Ising model on the pyrochlore lattice, with J₁, J₂, J₃, J₄, J₅ and J₆

The infinite pyrochlore lattice has sites (0,0,0), (1,1,0), (1,0,1), (0,1,1), repeated with periods (2,2,0), (2,0,2) and (0,2,2), with metric R² = x² + y² + z². Each site has a spin σ = ±1, and H = Σ J σᵢσⱼ, counting each pair once, with couplings labelled by symmetry class.

class | R² | example | pairs per site
1 | 2 | (0,0,0) to (1,1,0) | 3
2 | 6 | (0,0,0) to (2,−1,1) | 6
3 | 8 | (0,0,0) to (−2,2,0), no site at its midpoint | 3
4 | 10 | (0,0,0) to (−3,1,0) | 6
5 | 14 | (0,0,0) to (3,2,1) | 12
6 | 16 | (0,0,0) to (4,0,0) | 3

Bound the ground-state energy per site, E₀, for (J₁, J₂, J₃, J₄, J₅, J₆) = (5, −1, −1, 1, −1, −1), (5, 2, −3, −1, 1, 2), (−6, 1, −2, 1, 1, −1) and (12, 2, 10, 2, 6, −9).

With spatial averages C = ⟨σᵢσⱼ⟩, the energy per site is E = 3J₁C₁ + 6J₂C₂ + 3J₃C₃ + 6J₄C₄ + 12J₅C₅ + 3J₆C₆. An inequality that holds in every state of a small cluster can be averaged over all the cluster's symmetry images. That makes it a linear constraint on these moments in any configuration, periodic or not. Below, a, b, c, … are the values on a cluster's sites, in order, and brackets give the classes of their pairs. Each step adds a constraint that the last optimum violates, and minimizes E again. The steps were picked from a wider search, with the final certificate known.

For (5, −1, −1, 1, −1, −1), E = 15C₁ − 6C₂ − 3C₃ + 6C₄ − 12C₅ − 3C₆. Term by term, E ≥ −45 at the moments (C₁, C₂, C₃, C₄, C₅, C₆) = (−1, 1, 1, −1, 1, 1).
On the triangle a (0,0,0), b (1,1,0), c (3,−2,1) [ab in class 1; ac, bc in 5], ⟨(a+b−c)²⟩ = 3 + 2C₁ − 4C₅ ≥ 1, as the sum is odd, so L₁ = 1 + C₁ − 2C₅ ≥ 0. It was −2 at the last optimum; now linear programming gives E ≥ −33 at (−1, 1, 1, −1, 0, 1).
On the triangle a (0,0,0), b (−3,1,0), c (0,1,1) [ac in 1; ab, bc in 4], (a+b+c)² ≥ 1 gives L₂ = 1 + C₁ + 2C₄ ≥ 0. It was −2; now E ≥ −27 at (−1, 1, 1, 0, 0, 1).
On (0,0,0), (1,1,0), (2,−1,1) [ab in 1; ac, bc in 2], (a+b−c)² ≥ 1 gives L₃ = 1 + C₁ − 2C₂ ≥ 0. It was −2; now E ≥ −21 at (−1, 0, 1, 0, 0, 1).
On (0,0,0), (1,1,0), (1,0,1) [all pairs in class 1], (a+b+c)² ≥ 1 gives L₄ = 1 + 3C₁ ≥ 0. It was −2; now E ≥ −19 at (−1/3, 1/3, 1, −1/3, 1/3, 1).
On (0,2,−2), (0,0,0), (−3,1,0) [ab in 3; bc in 4; ac in 5], (b+c−a)² ≥ 1 gives L₅ = 1 − C₃ + C₄ − C₅ ≥ 0. It was −2/3; now E ≥ −17 at (−1/3, 1/3, 1/3, −1/3, 1/3, 1).
On a (0,0,0), b (1,1,0), c (1,0,1), d (3,2,1), e (3,1,2) [ab, ac, bc, de in 1; bd, ce in 2; be, cd in 3; ad, ae in 5], ⟨(a+b+c−d−e)²⟩ = 5 + 8C₁ − 4C₂ − 4C₃ − 4C₅ ≥ 1, so L₆ = 1 + 2C₁ − C₂ − C₃ − C₅ ≥ 0. It was −2/3; now E ≥ −15 at (−1/3, 1/3, −1/3, −1/3, 1/3, 1).
The certificate is E + 15 = (9/2)L₁ + 3L₂ + (3/2)L₃ + 3L₆ + 3(1 − C₆), in which no term is negative. From above, a search of periodic cells suggests σ = −1 only where 2x + y ≡ 0, 1 mod 4 (8-site cell). Per cell 16 of 24, 16 of 48, 16 of 24, 32 of 48, 32 of 96 and 0 of 24 pairs are antiparallel, which matches the optimum, so E₀ = −15.
Relative to the ordering energy (a uniformly random configuration’s energy minus this one’s), 15, the gap went 200%, 120%, 80%, 40%, 27%, 13%, 0, and dropping one constraint reopens it to 40% (L₁), 27% (L₂), 13% (L₃) or 13% (L₆). For general couplings the multipliers are (3J₃ − 12J₅)/2 on L₁, 3J₄ on L₂, (3J₃ − 6J₂)/2 on L₃, J₁ + J₂ + J₃ − J₄ + 2J₅ on L₄, −3J₃ on L₆ and −3J₆ on (1 − C₆). Varying J₂ alone, the proof holds for −1 ≤ J₂ ≤ −1/2.

For (5, 2, −3, −1, 1, 2), E = 15C₁ + 12C₂ − 9C₃ − 6C₄ + 12C₅ + 6C₆. With L₁ to L₆, E ≥ −50 at (−1/3, −1, 1, 1, −1, −1).
On (0,0,0), (4,0,0), (2,3,1) [ac, bc in 5; ab in 6], (a+b+c)² ≥ 1 gives L₇ = 1 + 2C₅ + C₆ ≥ 0. It was −2; now E ≥ −38 at (−1/3, −1, 1, 1, −1, 1).
On (3,−1,0), (0,0,0), (1,1,0) [bc in 1; ac in 3; ab in 4], (b+c−a)² ≥ 1 gives L₈ = 1 + C₁ − C₃ − C₄ ≥ 0. It was −4/3; now E ≥ −30 at (−1/3, −1, 1, −1/3, −1, 1).
On (2,2,0), (1,0,1), (3,1,2) [all pairs in class 2], (a+b+c)² ≥ 1 gives L₉ = 1 + 3C₂ ≥ 0. It was −2; now E ≥ −22 at (−1/3, −1/3, 1, −1/3, −1, 1).
On a (3,1,−2), b (1,2,−1), c (0,0,0), d (4,0,0), e (2,−1,1), f (2,3,1), g (3,1,2) [ab, ad, bc, bf, ce, de, dg, eg, fg in 2; ac, ae, af, bd, be, bg, cf, cg, df in 5; ag, cd, ef in 6], ⟨(a+b+c+d+e+f+g)²⟩ = 7 + 18C₂ + 18C₅ + 6C₆ ≥ 1, so L₁₀ = 1 + 3C₂ + 3C₅ + C₆ ≥ 0. It was −2; now E ≥ −16 at (−1/3, −1/3, 1/3, 1/3, 1/3, −1).
On a (2,−2,0), b (3,−1,0), c (0,0,0), d (1,1,0), e (0,1,1) [ab, cd, ce, de in 1; ac, bd in 3; ad, bc in 4; ae, be in 5], ⟨(c+d+e−a−b)²⟩ = 5 + 8C₁ − 4C₃ − 4C₄ − 4C₅ ≥ 1, so L₁₁ = 1 + 2C₁ − C₃ − C₄ − C₅ ≥ 0. It was −2/3; now E ≥ −46/3 at (−1/3, 1/9, 5/9, 1/9, −1/3, −1/3).
On a (2,−2,0), b (3,−1,0), c (0,0,0), d (1,1,0), e (1,0,1) [ab, cd, ce, de in 1; ae, be in 2; ac, bd in 3; ad, bc in 4], ⟨(c+d+e−a−b)²⟩ = 5 + 8C₁ − 4C₂ − 4C₃ − 4C₄ ≥ 1, so L₁₂ = 1 + 2C₁ − C₂ − C₃ − C₄ ≥ 0. It was −4/9; now E ≥ −15 at (0, 0, 1, 0, 0, −1).
The certificate is E + 15 = (3/2)L₅ + (11/2)L₁₀ + 3L₁₁ + (9/2)L₁₂ + (1/2)(1 + C₆). Take σ = −1 only at (0,0,0), (1,1,0), (−2,2,0), (−1,3,0), (1,0,1), (0,1,1), (3,2,1), (2,3,1), (0,−2,2), (−2,0,2), (3,1,2), (1,3,2), (0,−1,3), (−1,0,3), (2,1,3), (1,2,3), with periods (4,4,0), (4,0,4), (0,4,4) (32-site cell). Per cell 48 of 96, 96 of 192, 0 of 96, 96 of 192, 192 of 384 and 96 of 96 pairs are antiparallel, which matches the optimum, so E₀ = −15.
Relative to the ordering energy, 15, the gap went 233%, 153%, 100%, 47%, 6.7%, 2.2%, 0, and dropping one constraint reopens it to 47% (L₁₀), 6.7% (L₁₁) or 2.2% (L₁₂). Dropping just L₅ costs nothing. The simpler choice of σ = −1 only where z ≡ 1 mod 2 (4-site cell) has moments (−1/3, −1/3, 1, −1/3, −1/3, 1), so the certificate's nonzero term is 1 + C₆ = 2, and it lies (1/2)·2 = 1 above the lower bound.

For (−6, 1, −2, 1, 1, −1), E = −18C₁ + 6C₂ − 6C₃ + 6C₄ + 12C₅ − 3C₆. With L₁ to L₁₂, E ≥ −43 at (1, 1/3, 1, −1, −1, 1).
On (−1,−1,0), (0,0,0), (1,0,1) [ab, bc in 1; ac in 2], (a−b+c)² ≥ 1 gives L₁₃ = 1 − 2C₁ + C₂ ≥ 0. It was −2/3; now E ≥ −39 at (1, 1, 1, −1, −1, 1).
On (0,0,0), (−2,2,0), (1,0,1) [ac in 1; ab in 3; bc in 5], (b+c−a)² ≥ 1 gives L₁₄ = 1 − C₁ − C₃ + C₅ ≥ 0. It was −2; now E ≥ −27 at (1, 1, −1, −1, −1, 1).
On (0,0,0), (−1,3,0), (−3,0,1) [ab, ac in 4; bc in 5], (a+b+c)² ≥ 1 gives L₁₅ = 1 + 2C₄ + C₅ ≥ 0. It was −2; now E ≥ −21 at (1, 1, −1, 0, −1, 1).
On (3,1,−2), (0,0,0), (2,3,1) [all pairs in class 5], (a+b+c)² ≥ 1 gives L₁₆ = 1 + 3C₅ ≥ 0. It was −2; now E ≥ −19 at (1, 1, −1/3, −1/3, −1/3, 1).
On (0,0,0), (4,0,0), (1,1,0) [ac in 1; bc in 4; ab in 6], (b+c−a)² ≥ 1 gives L₁₇ = 1 − C₁ + C₄ − C₆ ≥ 0. It was −4/3; now E ≥ −83/5 at (7/15, −1/15, 1/5, −1/3, −1/3, 1/5).
On a (1,1,0), b (2,2,0), c (1,0,1), d (3,2,1), e (2,0,2) [ab, ac, bd, ce in 1; ad, ae, bc, de in 2; be, cd in 3], ⟨(a−b−c+d+e)²⟩ = 5 − 8C₁ + 8C₂ − 4C₃ ≥ 1, so L₁₈ = 1 − 2C₁ + 2C₂ − C₃ ≥ 0. It was −4/15; now E ≥ −49/3 at (5/9, 1/9, 1/9, −1/3, −1/3, 1/9).
On a (3,−1,0), b (0,0,0), c (4,0,0), d (1,1,0), e (2,−1,1), add these lines, whose means follow the arrows:
  −(ac + ae + bd) → −3C₁
  ce + de − be → C₂
  −ad → −C₃
  ab + cd → 2C₄
  −bc → −C₆
Over 2⁵ states the least sum is −2, so L₁₉ = 2 − 3C₁ + C₂ − C₃ + 2C₄ − C₆ ≥ 0. It was −4/9; now E ≥ −15 at (1, 1, −1/3, −1/3, −1/3, −1/3).
The certificate is E + 15 = 3L₁₃ + 3L₁₄ + 3L₁₆ + 3L₁₉. Take σ = −1 only where z ≡ 0, 1, 2 mod 6 (12-site cell). Per cell 8 of 36, 32 of 72, 16 of 36, 32 of 72, 96 of 144 and 8 of 36 pairs are antiparallel, and the moments are (5/9, 1/9, 1/9, 1/9, −1/3, 5/9), so E₀ = −15.
Relative to the ordering energy, 15, the gap went 187%, 160%, 80%, 40%, 27%, 11%, 8.9%, 0, and dropping one constraint reopens it to 13% (L₁₃), 27% (L₁₄), 16% (L₁₆) or 8.9% (L₁₉). The simpler choice of σ = −1 only where z ≡ 1 mod 2 (4-site cell) has moments (−1/3, −1/3, 1, −1/3, −1/3, 1), so the certificate's nonzero term is L₁₃ = 4/3, and it lies 3·(4/3) = 4 above the lower bound.

For (12, 2, 10, 2, 6, −9), E = 36C₁ + 12C₂ + 30C₃ + 12C₄ + 72C₅ − 27C₆. With L₁ to L₁₉, E ≥ −101 at (−1/3, −1/3, −1, −1/3, −1/3, 1).
On (0,0,0), (−2,2,0), (−2,0,2) [all pairs in class 3], (a+b+c)² ≥ 1 gives L₂₀ = 1 + 3C₃ ≥ 0. It was −2; now E ≥ −81 at (−1/3, −1/3, −1/3, −1/3, −1/3, 1).
On a (0,0,0), b (1,1,0), c (2,2,0), d (3,3,0), e (1,0,1), f (0,1,1), g (3,2,1), k (2,3,1), l (2,0,2), m (3,1,2), o (0,2,2), p (1,3,2), r (3,0,3), s (2,1,3), t (1,2,3), u (0,3,3), add:
  6(bc + el + fo + gm + kp + st) + 3(be + bf + cg + ck + ef + gk + lm + ls + ms + op + ot + pt) + 2(ab + ae + af + cd + dg + dk + lr + mr + ou + pu + rs + tu) → 96C₁
  4(bg + bk + bl + bo + ce + cf + cm + cp + em + eo + es + fl + fp + ft + gl + gp + gs + km + ko + kt + lt + mt + os + ps) → 96C₂
  6(bm + bp + cl + co + eg + et + fk + fs + gt + ks + lo + mp) → 72C₃
  2(bs + bt + cs + ct + ek + ep + fg + fm + go + kl + lp + mo) → 24C₄
  5(ag + ak + am + ap + as + at + br + bu + cr + cu + de + df + dl + do + ds + dt + eu + fr + gu + kr + lu + mu + or + pr) → 120C₅
Over 2¹⁶ states the least sum is −56, so L₂₁ = 7 + 12C₁ + 12C₂ + 9C₃ + 3C₄ + 15C₅ ≥ 0. It was −10; now E ≥ −475/7 at (−5/21, 8/21, −1/3, −5/21, −1/3, 1).
On (0,0,0), (4,0,0), (3,2,1) [bc in 2; ac in 5; ab in 6], (a−b+c)² ≥ 1 gives L₂₂ = 1 − C₂ + C₅ − C₆ ≥ 0. It was −5/7; now E ≥ −1847/37 at (−17/111, 13/111, −1/3, −47/111, −17/111, 27/37).
On a cluster of 16 sites, optimized weights (not listed), checked on all 2¹⁶ states, give L₂₃ = 9 + 4C₁ + 4C₂ + 8C₃ + 8C₄ + 12C₅ − 5C₆ ≥ 0. It was −298/111; now E ≥ −49 at (−1/3, 0, −1/3, 0, 0, 1).
The certificate is E + 49 = (2/7)L₂₀ + (20/7)L₂₁ + 24L₂₂ + (3/7)L₂₃ + (6/7)(1 − C₆). Take σ = −1 only where y ≡ 0, 1 mod 4 (8-site cell). Per cell 8 of 24, 32 of 48, 16 of 24, 16 of 48, 64 of 96 and 0 of 24 pairs are antiparallel, and the moments are (1/3, −1/3, −1/3, 1/3, −1/3, 1), so E₀ = −49.
Relative to the ordering energy, 49, the gap went 106%, 65%, 38%, 1.9%, 0, and dropping one constraint reopens it to 1.2% (L₂₀), 41% (L₂₁), 33% (L₂₂) or 1.9% (L₂₃). The simpler choice of σ = −1 only where z ≡ 1 mod 2 (4-site cell) has moments (−1/3, −1/3, 1, −1/3, −1/3, 1), so the certificate's nonzero terms are L₂₀ = 4, L₂₁ = 2 and L₂₃ = 8/3, and it lies (2/7)·4 + (20/7)·2 + (3/7)·(8/3) = 8 above the lower bound.

The searches whose results were kept took 4 s.